The vorticity at which a superconducting disc nucleates in a non-uniform field

The linearized Ginzburg–Landau operator H = (−i∇ − A)² acts on the continuum disc r < 1, with ∂ψ/∂r = 0 at r = 1. The field is B = 2 − 4r², plus a line of 2/3 flux quanta at the centre, where ψ vanishes, so A_φ = (2/3)/r + r − r³. Which angular factor e^(imφ) has the lowest level E, and what is E?

Bounds are rounded outwards (lower ones down, upper ones up). Gaps come from the printed numbers.

The enclosed flux is Φ = 2/3 + r² − r⁴ quanta, and sector m has the potential (m − Φ)²/r². Since 2/3 ≤ Φ ≤ 11/12, any m < 0 or m > 1 has a higher potential everywhere than the nearer of those two, and can't be lowest. Put x = r² and write the radial function as r^|m − 2/3| f(x). For f > 0 obeying the boundary conditions, a sector's lowest level lies within the range of Hf/f (Barta). When its numerator and denominator are expanded in x^j(1 − x)^(n − j), with n the larger degree, Hf/f is a weighted mean of the ratios of their coefficients. Numerical solutions suggest separating the sectors at 1.8.

m = 1: Hf = [−12x f″ − 16f′ − (2 − 5x + 6x² − 3x³)f]/3, with f′(1) = −(1/6)f(1).
  f = 7 − x, f′ = −1,
  Hf/f = (2 + 37x − 47x² + 27x³ − 3x⁴)/(21 − 3x).
The ratios are 2/21 ≈ 0.10, 45/81 ≈ 0.56, 76/117 ≈ 0.65, 52/75 ≈ 0.69, 16/18 ≈ 0.89, all below 1.8.

m = 0: Hf = [−12x f″ − 20f′ + (4 − x − 6x² + 3x³)f]/3, with f′(1) = −(1/3)f(1).
  f = 4 − x, f′ = −1,
  Hf/f = (36 − 8x − 23x² + 18x³ − 3x⁴)/(12 − 3x).
The ratios are 36/12 ≈ 3.00, 136/45 ≈ 3.02, 169/63 ≈ 2.68, 92/39 ≈ 2.36, 20/9 ≈ 2.22, all above 1.8.

So the ground state has m = 1. Polynomials fitted to flatten Hf/f about the numerical energies, checked exactly, for it and for m = 0, which lies about 1.98 higher:
degree | E ≥ | E ≤ | m = 0 level ≥ | ≤ | E's gap/splitting | seconds
3 | 0.569 | 0.645 | 2.553 | 2.633 | 0.038 | 0.01
4 | 0.6056 | 0.6098 | 2.5906 | 2.5946 | 0.0021 | 0.01
6 | 0.607704 | 0.607746 | 2.592636 | 2.592656 | 2.1e-5 | 0.01
8 | 0.60772481 | 0.60772502 | 2.59264610 | 2.59264622 | 1.1e-7 | 0.03

The candidate sectors' lowest levels are about 2.5926 (m = 0) and 0.6077 (m = 1).

The lowest sector as B is scaled, with the flux line fixed:
factor | m | lower | upper
0.3 | 1 | 0.7448 | 0.7449
0.55 | 1 | 0.6867 | 0.6868
0.85 | 1 | 0.6303 | 0.6304
1 | 1 | 0.6077 | 0.6078
1.1 | 1 | 0.5946 | 0.5947
So E is lower at factor 0.55 than at 0.3, although the field is stronger.